Counting the levels of AlHe¹⁴⁺ under −32/9 at R = 6

An electron in ℝ³ has H = −½Δ − 13/r_A − 2/r_B in atomic units, with A and B fixed 6 apart. How many states, not counting spin, lie below E = −32/9?

Intervals for energies are rounded outwards (lower ends down, upper ends up). The percentage comes from the printed numbers.

The united atom, of charge 15, has n < 45/8 there, or 1 + 4 + 9 + 16 + 25 = 55 states. The classical phase space holds 45.6. None of this is a proof.

With ξ = (r_A+r_B)/6, η = (r_B−r_A)/6 and axial angular momentum ±m, 2r_Ar_B(H + 32/9) splits into
X = −∂(ξ²−1)∂ + m²/(ξ²−1) + 64(ξ²−1) − 90ξ and Y = −∂(1−η²)∂ + m²/(1−η²) + 64(1−η²) − 66η.
Its positive prefactor keeps the number of negative directions, so each pair of eigenvalues with αᵢ + βⱼ < 0 is one level under −32/9, whose united-atom name has l = j+m and n = i+l+1. On Laguerre and Legendre series X and Y are diagonal plus squares. Dropping all squares gives αᵢ ≥ 16(2i+m+1) − m²/4 − 116.015625 and βⱼ ≥ l(l+1) − 66. Keeping the squares among the first N and L coefficients raises these floors, and setting the other coefficients to zero gives ceilings. That brackets the number of levels at each m:
N | L | m=0 | m=1 | m=2 | m=3 | m=4 | m≥5 | states | time
0 | 0 | 0–52 | 0–39 | 0–29 | 0–21 | 0–14 | 0–13 | 0–284 | 1 ms
2 | 3 | 4–42 | 3–33 | 2–21 | 1–14 | 0–7 | 0–3 | 16–198 | 9 ms
3 | 5 | 8–35 | 5–23 | 3–15 | 1–7 | 1–3 | 0–1 | 28–133 | 10 ms
4 | 7 | 11–27 | 7–17 | 4–9 | 3–4 | 1 | 0 | 41–89 | 10 ms
5 | 9 | 13–22 | 9–12 | 6 | 3 | 1 | 0 | 51–66 | 20 ms
6 | 12 | 16 | 10 | 6 | 3 | 1 | 0 | 56 | 30 ms

Here are the eigenvalues, each certified to a unit in its last place, and the last β with which each α has a negative sum. All of them grow with m, so the first empty m ends the list.
m = 0: α = −79.5, −54.8, −25.2, 8.3, 45.3, 85.3, …; β = −47.1, −10.9, 21.8, 50.3, 72.9, 75.5, 87.0, …. −79.5 pairs up to 75.5 (1sσ to 6hσ); −54.8 pairs up to 50.3 (2sσ to 5fσ); −25.2 pairs up to 21.8 (3sσ to 5dσ); 8.3 pairs up to −10.9 (4sσ, 5pσ); 45.3 pairs up to −47.1 (5sσ).
m = 1: α = −68.5, −41.1, −9.4, 25.9, 64.4, …; β = −28.1, 6.4, 37.2, 63.2, 80.9, …. −68.5 pairs up to 63.2 (2pπ to 5gπ); −41.1 pairs up to 37.2 (3pπ to 5fπ); −9.4 pairs up to 6.4 (4pπ, 5dπ); 25.9 pairs up to −28.1 (5pπ).
m = 2: α = −57.1, −27.3, 6.4, 43.4, …; β = −8.9, 23.9, 52.6, 75.9, …. −57.1 pairs up to 52.6 (3dδ to 5gδ); −27.3 pairs up to 23.9 (4dδ, 5fδ); 6.4 pairs up to −8.9 (5dδ).
m = 3: α = −45.5, −13.4, 22.1, …; β = 10.4, 41.5, 68.1, …. −45.5 pairs up to 41.5 (4fφ, 5gφ); −13.4 pairs up to 10.4 (5fφ).
m = 4: α = −33.6, 0.5, …; β = 30.1, 59.4, …. −33.6 pairs up to 30.1 (5gγ).
m = 5: α = −21.5, …; β = 50.1, …. No sum is negative.
That makes exactly 16 + 2×(10 + 6 + 3 + 1) = 56 states.

Compared with the united atom, 6hσ has sunk below −32/9. As 56 > 55, merging the nuclei, which does bound the ground state from below, fails for excited ones. The last level in is 5sσ, in [−3.622, −3.621], and the first out is 7iσ, in [−3.047, −3.046]. Phase space was 19% too low.

At R = 3, X's last terms become 16(ξ²−1) − 45ξ, and Y's 16(1−η²) − 33η.
m = 0: α = −44.0, −34.3, −19.8, −1.9, 19.0, 42.3, …; β = −22.4, −2.2, 14.8, 27.7, 34.8, 42.3, 53.1, …. −44.0 pairs up to 42.3 (1sσ to 6hσ); −34.3 pairs up to 27.7 (2sσ to 5fσ); −19.8 pairs up to 14.8 (3sσ to 5dσ); −1.9 pairs up to −2.2 (4sσ, 5pσ); 19.0 pairs up to −22.4 (5sσ).
m = 1: α = −41.2, −28.2, −11.8, 7.8, 29.9, …; β = −11.5, 7.2, 22.6, 33.6, 42.3, …. −41.2 pairs up to 33.6 (2pπ to 5gπ); −28.2 pairs up to 22.6 (3pπ to 5fπ); −11.8 pairs up to 7.2 (4pπ, 5dπ); 7.8 pairs up to −11.5 (5pπ).
m = 2: α = −37.5, −22.2, −3.9, 17.2, …; β = −0.3, 17.1, 31.0, 42.0, …. −37.5 pairs up to 31.0 (3dδ to 5gδ); −22.2 pairs up to 17.1 (4dδ, 5fδ); −3.9 pairs up to −0.3 (5dδ).
m = 3: α = −33.4, −16.0, 3.9, …; β = 11.4, 27.6, 40.9, …. −33.4 pairs up to 27.6 (4fφ, 5gφ); −16.0 pairs up to 11.4 (5fφ).
m = 4: α = −28.9, −9.8, …; β = 23.6, 39.1, …. −28.9 pairs up to 23.6 (5gγ).
m = 5: α = −24.2, …; β = 36.7, …. No sum is negative.
That makes exactly 16 + 2×(10 + 6 + 3 + 1) = 56 states.

At R = 12, X's last terms become 256(ξ²−1) − 180ξ, and Y's 256(1−η²) − 132η.
m = 0: α = −153.0, −96.4, −35.2, 30.0, 98.9, …; β = −97.0, −28.8, 35.7, 96.1, 151.8, 158.4, …. −153.0 pairs up to 151.8 (1sσ to 5gσ); −96.4 pairs up to 96.1 (2sσ to 5fσ); −35.2 pairs up to −28.8 (3sσ, 4pσ); 30.0 pairs up to −97.0 (4sσ).
m = 1: α = −125.82, −66.84, −3.61, 63.48, …; β = −61.95, 4.47, 66.95, 125.07, 178.20, …. −125.82 pairs up to 125.07 (2pπ to 5gπ); −66.84 pairs up to 4.47 (3pπ, 4dπ); −3.61 pairs up to −61.95 (4pπ).
m = 2: α = −98.5, −37.3, 28.0, …; β = −26.8, 37.8, 98.2, 154.0, …. −98.5 pairs up to 98.2 (3dδ to 5gδ); −37.3 pairs up to −26.8 (4dδ).
m = 3: α = −70.98, −7.61, …; β = 8.47, 71.09, …. −70.98 pairs up to 8.47 (4fφ).
m = 4: α = −43.3, …; β = 43.9, …. No sum is negative.
That makes exactly 12 + 2×(7 + 4 + 1) = 36 states. From R = 6, the list loses 5gγ, 5gφ, 5fφ, 5fδ, 5fπ, 5dδ, 5dπ, 5dσ, 5pπ, 5pσ, 5sσ and 6hσ.